Bose–Hubbard model on the diamond lattice at fixed chemical potential: moment bootstrap

Each site of the infinite diamond lattice holds any number of bosons, n = b†b. A site has 4 neighbours.
H = −Σ_⟨ij⟩ (b_i†b_j + h.c.) + 8 Σ n_i(n_i − 1) − 6 Σ n_i.
Bound e, the lowest energy per site over all particle numbers.

Bounds and proved ranges are rounded outwards (lower ends down, upper ends up). Gaps come from the rounded bounds.

For a first lower bound, dropping (b_i − b_j)†(b_i − b_j) ≥ 0 from every bond leaves 8n(n − 1) − 10n on each site. For n = 0, 1, 2, … this convex function starts 0, −10, −4, 18, so e ≥ −10.

Trial states give the upper bounds −6.331 from a mean-field product with ⟨n⟩ = 1.00 and |⟨b⟩| = 0.67; −6.403 from a product of clusters of 4 sites. A pair gas starts from n = 1 everywhere, with energy −6. Exciting a bond to the normalized first-order correction to its two sites costs Δ = 16, with matrix element τ = 2. Let ψ be the square root of a distribution that excites disjoint bonds with weight y² each, y = 0.11. As ψ ≥ 0 and no off-diagonal element of H is positive, other hops can be dropped, and a bond that is excited with probability w adds at most w(Δ − 2τ/y). The monomer–dimer recursion gives w ≥ 0.01116. With 2 bonds per site that adds at most −0.454, so e ≤ −6.454.

The bootstrap works with the moments of a large periodic lattice's ground state, which stays a ground state when averaged over the space group, complex conjugation and the global phase. Let 1 be a neighbour of site 0, and average over the choices. Then
e = −6⟨n⟩ + 8⟨b†²b²⟩ − 4⟨b₀†b₁⟩.
Minimizing this under constraints that the ground state obeys gives a lower bound. For any operators O, the matrix ⟨O†O′⟩ is positive (positivity), and ⟨[H, O]⟩ = 0 (stationarity). As no O can lower the energy, the matrix G(O, O′) = ½⟨O†[H, O′] + O′†[H, O]⟩ is positive too (stability). For example,
G(b, b) = 6⟨n⟩ − 16⟨b†²b²⟩ + 4⟨b₀†b₁⟩
G(b†, b†) = −6 + 26⟨n⟩ + 16⟨b†²b²⟩ − 4⟨b₀†b₁⟩
G(n, n) = 4⟨b₀†b₁⟩
G(b², b²) = −4⟨b†²b²⟩ − 32⟨b†³b³⟩ + 8⟨b₀†²b₀b₁⟩
G(b†b², b†b²) = −10⟨b†²b²⟩ − 42⟨b†³b³⟩ − 16⟨b†⁴b⁴⟩ + 8⟨b₀†²b₀b₁⟩ + 4⟨b₀†³b₀²b₁⟩
G(b†², b†²) = 8 + 208⟨n⟩ + 196⟨b†²b²⟩ + 32⟨b†³b³⟩ − 16⟨b₀†b₁⟩ − 8⟨b₀†²b₀b₁⟩
G(b, b†b²) = −10⟨b†²b²⟩ − 16⟨b†³b³⟩ + 4⟨b₀†²b₀b₁⟩

The first rung is positivity for the operators 1, b₀², b₀³, and b, b† and n on site 0 and its 4 neighbours. Later rungs add stationarity and stability, which grow with the moments in use, and these groups of operators with their adjoints (not counting any that the first rung has):
hops (8 operators): b_i†b_j, n_j on bonds at site 0
far (24 operators): b within two steps
two-step (36 operators): b_i†b_k for two-step paths that contain site 0
cubics (42 operators): b_i, n_i b_i, n_i b_j, b_i†b_j² on the hops' bonds
pairs (17 operators): b_i², b_i b_j there
quartics (25 operators): b_i†²b_i², b_i†²b_i b_j, n_i n_j there
integers: ⟨O†(n₀ − m)(n₀ − m − 1)O′⟩ is positive, for m = 0…3 and O of degree 2 or less
Each dual certificate is checked in interval arithmetic. Its residual is controlled by a priori bounds ⟨b†ᵏbᵏ⟩ ≤ 1.7, 1.1, 0.41, 0.25, … for k = 1, 2, …, which follow from G(bᵏ, bᵏ) ≥ 0.

Each row keeps the earlier constraints. Where there was a choice, the first column shows the gap that each candidate would leave, and the best was taken. Gaps to −6.454 are relative to the size of the best trial state's retained hopping energy, which is 0.812.
gap if added | added | moments | largest matrix | e ≥ | gap | seconds (other candidates excluded)
– | first rung | 7 | 6 | −10.126 | 452% | 0.01
– | stationarity and stability | 11 | 6 | −10.126 | 452% | 0.02
hops 100%, far 452%, two-step 268%, cubics 111%, pairs 452%, quartics 372%, integers 437% | hops | 32 | 14 | −7.262 | 100% | 0.04
far 100%, two-step 77%, cubics 76%, pairs 92%, quartics 67%, integers 100% | quartics | 73 | 39 | −6.997 | 67% | 0.08
far 67%, two-step 54%, cubics 60%, pairs 66%, integers 62% | two-step | 129 | 75 | −6.895 | 54% | 0.2
far 54%, cubics 45%, pairs 50%, integers 49% | cubics | 193 | 75 | −6.819 | 45% | 0.3
far 39%, pairs 44%, integers 44% | far | 245 | 75 | −6.771 | 39% | 0.4
pairs 38%, integers 38% | integers | 251 | 75 | −6.762 | 38% | 0.7
– | pairs | 251 | 75 | −6.761 | 38% | 0.6
The last rung has 28 stationarity equations. Its gap is 81% without stability, 55%* without quartics, 48% without cubics, 48% without hops, 44% without far, 44% without two-step and still 38% without any one of stationarity, integers or pairs. An asterisk means that the solver stalled short of the optimum, and the entry is the best that was certified with those constraints or some of them.

Some optimal moments of the first and last rungs follow. They are uncertified, and quantities at an optimum use their unrounded values. Extremizing a moment on the last rung, with the energy held below the best trial state's, proves a range for it. A dash marks a first-rung moment that isn't in e.
moment | first rung | last rung | proved range
⟨n⟩ | 1.12 | 1.01 | 0.91 to 1.09
⟨b†²b²⟩ | 0.14 | 0.16 | 0.04 to 0.27
⟨b₀†b₁⟩ | 1.12 | 0.49 | 0.20 to 0.61
⟨n₀n₁⟩ | – | 0.99 | 0.80 to 1.15
⟨b†³b³⟩ | – | 0.005 | 0.000001 to 0.013
At the last optimum, G(b, b†b²)² ≤ G(b, b) G(b†b², b†b²) reads 0.503² ≤ 5.50 × 0.592. The bounds leave open whether the density is exactly 1. In all, −6.761 ≤ e ≤ −6.454. Fitted to the last rung's moments, the operator A ≈ b₀ + 4.75n₀b₀ − 0.67 Σ_j b_j + 0.023n₀ Σ_j b_j − 0.38 Σ_j n_j b_j has ⟨A†A⟩ = 0.017 before rounding, against 1.0 for its first term alone, so its square is a nearly tight constraint.

With stationarity, stability, hops, quartics and two-step added, at other chemical potentials:
coefficient of Σ n | e ≥ | trial state's e | ⟨n⟩
2 | −0.51 | −0.36 | 0.20 to 0.56
−2 | −3.18 | −2.74 | 0.57 to 1.00
−10 | −11.20 | −10.75 | 0.96 to 1.42
−14 | −16.65 | −16.09 | 1.23 to 1.72